A spin-1 Coulomb problem with Weyl spin–orbit coupling, in a Zeeman field

In effective atomic units, H = ½p² + 0.4S·p − 0.05S_z − 1/r, with spin-1 matrices S. Enclose E, the lowest level with J_z = L_z + S_z = 1, in the 3D continuum.

Bounds are rounded outwards (lower ones down, upper ones up), and each ε up to which W ≥ 0 is proved is rounded down. Gaps and percentages come from the printed numbers.

Without the attraction, H₀ has the lowest band ½p² − √((0.4p_x)² + (0.4p_y)² + (0.4p_z − 0.05)²). At its minimum the spin lies along the field, and the energy is E₀ = −0.4²/2 − 0.05 = −0.13.

Absorbing the coupling into a matrix gauge field costs at most (0.16 + 0.16)/2, so the diamagnetic inequality gives E ≥ −0.5 − 0.16 − 0.05 = −0.71. Giving 0.355p² to the attraction puts its lowest level in this sector, n = 1, at −0.5/0.71. Then the band of H₀ − 0.355p² starts at −0.4²/0.58 − 0.05 = −189/580. Together, E ≥ −1.0301. From above, the trial function e^(−λr) with nℓ, m, spin = 1s, 0, +1 has ⟨H⟩ = 0.5λ² − λ − 0.05, and λ = 1 gives E ≤ −0.55.

To prove E ≥ ε, show that H − ε has no negative eigenvalue. For a share t of the kinetic energy, write H − ε = [t(p² + λ²)/2 − 1/r] + W. The bracket is diagonal in the Sturmians, which are Coulomb functions with the common exponent λ and ⟨1/r⟩ = 1, here times i^ℓ. Its entries are tλn − 1, with n = radial nodes + ℓ + 1, so only the first few are negative. If W ≥ 0, then W ≥ WP(PWP)⁻¹PW for any projector P (Aronszajn), and with P on a few Sturmians that leaves a finite matrix. For one function φ, with w = ⟨s, Wφ⟩ on each Sturmian s, the determinant changes sign, so that one negative eigenvalue is lifted, if ⟨φ, Wφ⟩ + Σw²/(tλn − 1) < 0. Sturmians left out of a table have w = 0.

Take t = 0.64, λ = 1.2 and ε = −0.737. Then the band of H₀ − 0.32p² starts at −0.4²/0.72 − 0.05 = −49/180. That is at least ε + tλ²/2 = −0.2762, so W ≥ 0. For the single Sturmian φ with nℓ, m, spin = 1s, 0, +1,
  Wφ = [0.432/r + 0.017 + 0.4S·p − 0.05S_z]φ.
The table has each operator's element between s and φ at λ = 1. By scaling, w is their sum with the weights 0.017/1.2 ≈ 0.014167, 0.4 and −0.05/1.2 ≈ −0.041667, plus 0.432 for s = φ.
s (nℓ, m, spin) | overlap | S·p | S_z | w | tλn − 1 | w²/(tλn − 1)
1s, 0, +1 | 1 | 0 | 1 | 0.40450 | −0.232 | −0.70526
2s, 0, +1 | −√2/2 | 0 | −√2/2 | 0.019445 | 0.536 | 7.05e-4
2p, 1, 0 | 0 | −√2/2 | 0 | −0.28284 | 0.536 | 0.14925
2p, 0, +1 | 0 | √2/2 | 0 | 0.28284 | 0.536 | 0.14925
The last column and ⟨φ, Wφ⟩ = 0.40450 add up to −0.0016 < 0. That lifts the bracket's only negative entry, so E ≥ −0.737.

A mixture φ = Σ c·s does better, at t = 0.67, λ = 1.1 and ε = −0.7. Then the band of H₀ − 0.335p² starts at −0.4²/0.66 − 0.05 = −193/660. That covers ε + tλ²/2 = −0.29465. With ⟨X⟩ for ⟨s, Xφ⟩ at λ = 1.1,
  w = ⟨s, Wφ⟩ = 0.363·n·c + 0.095⟨1⟩ + 0.4⟨S·p⟩ − 0.05⟨S_z⟩.
s (nℓ, m, spin) | c | ⟨1⟩ | ⟨S·p⟩ | ⟨S_z⟩ | w | tλn − 1 | w²/(tλn − 1)
1s, 0, +1 | 6 | 5.4545 | −1.4142 | 5.4545 | 1.8578 | −0.263 | −13.123
2s, 0, +1 | 0 | −3.8569 | 0 | −3.8569 | −0.17356 | 0.474 | 0.0636
2p, 1, 0 | 1 | 1.81818 | −4.24264 | 0 | −0.79833 | 0.474 | 1.3446
2p, 0, +1 | −1 | −1.81818 | 4.24264 | −1.81818 | 0.88924 | 0.474 | 1.6682
3s, 0, +1 | 0 | 0 | 0.81650 | 0 | 0.32660 | 1.211 | 0.0881
3p, 1, 0 | 0 | −0.90909 | 0 | 0 | −0.086364 | 1.211 | 0.00616
3p, 0, +1 | 0 | 0.90909 | 0 | 0.90909 | 0.040909 | 1.211 | 0.00138
3d, 2, −1 | 0 | 0 | −1.4142 | 0 | −0.56568 | 1.211 | 0.26424
3d, 1, 0 | 0 | 0 | 1.0000 | 0 | 0.40000 | 1.211 | 0.13212
3d, 0, +1 | 0 | 0 | −0.57735 | 0 | −0.23094 | 1.211 | 0.0440
Here Σ cw = 9.459 and the last column sums to −9.511. Their total is negative, so E ≥ −0.7.

Now P takes all Sturmians with n ≤ N. The upper bound is Rayleigh–Ritz's in the same shells, with its own λ, and both are checked in interval arithmetic.
N | functions | λ | t | lower | upper | gap/binding | seconds, given λ
1 | 1 | 1.2 | 0.64 | −0.737 | −0.55 | 0.33 | 0.009
2 | 4 | 1.1 | 0.67 | −0.6983 | −0.681 | 0.031 | 0.009
3 | 10 | 1.1 | 0.667 | −0.69446 | −0.69389 | 0.0010 | 0.01
5 | 31 | 1.1 | 0.66 | −0.69430831 | −0.69430713 | 2.1e-6 | 0.01
7 | 64 | 1.1 | 0.66 | −0.6943079878 | −0.6943079858 | 3.5e-9 | 0.01
The binding energy obeys 0.5643079858 ≤ E₀ − E ≤ 0.5643079878, and relative gaps use its lower end. The earlier lower bounds fall short of the best upper one by 2.8% (diamagnetic inequality), 60% (shared kinetic energy), 7.6% (one-function projection) and 1.0% (mixture).

Perturbation theory from −1/2 adds −0.05 at first order, and −0.16 (ℓ = 1) at second order. Its total, −0.7100, is below the best lower bound by 2.8% of the binding energy.

At N = 3 and λ = 1.1, a small t leaves more Sturmians with tλn < 1, and a large t makes W ≥ 0 fail sooner:
t | 1/(tλ) | W ≥ 0 is proved up to ε = | lower
0.07 | 13.0 | −0.1784 | none found
0.2 | 4.55 | −0.2710 | none found
0.4 | 2.27 | −0.4254 | −0.6956
0.667 | 1.36 | −0.6938 | −0.69446
0.83 | 1.10 | −1.0228 | −1.023

The best Ritz function's moments (uncertified), with the first trial's in brackets, are ⟨1/r⟩ ≈ 1.02 (1.00), ⟨r⟩ ≈ 1.45 (1.50), ⟨S·p⟩ ≈ −0.687 (0) and ⟨S_z⟩ ≈ 0.903 (1.00). The weights of ℓ = 0, 1 and 2 are 0.8061, 0.1828 and 0.0111.

Other levels, bounded the same way:
sector | level | lower | upper | level − E ≥ | ≤
J_z = 0 | 1 | −0.65055 | −0.65054 | 0.04375 | 0.04377
J_z = 2 | 1 | −0.32291 | −0.32290 | 0.37139 | 0.37141
J_z = −1 | 1 | −0.60614 | −0.60613 | 0.08816 | 0.08818

The sector's lowest level of H + gS_z is concave in g, and its slope is the mean ⟨S_z⟩. So the chords between lower bounds at ±g and E ≤ −0.6943079858 enclose that mean.
g | lower at g | lower at −g | mean ≥ | ≤
0.01 | −0.6852992124 | −0.7033503269 | 0.9008 | 0.9043
0.002 | −0.6925034855 | −0.6961138322 | 0.90225 | 0.90293
0.0002 | −0.6941274770 | −0.6944885121 | 0.902544 | 0.902632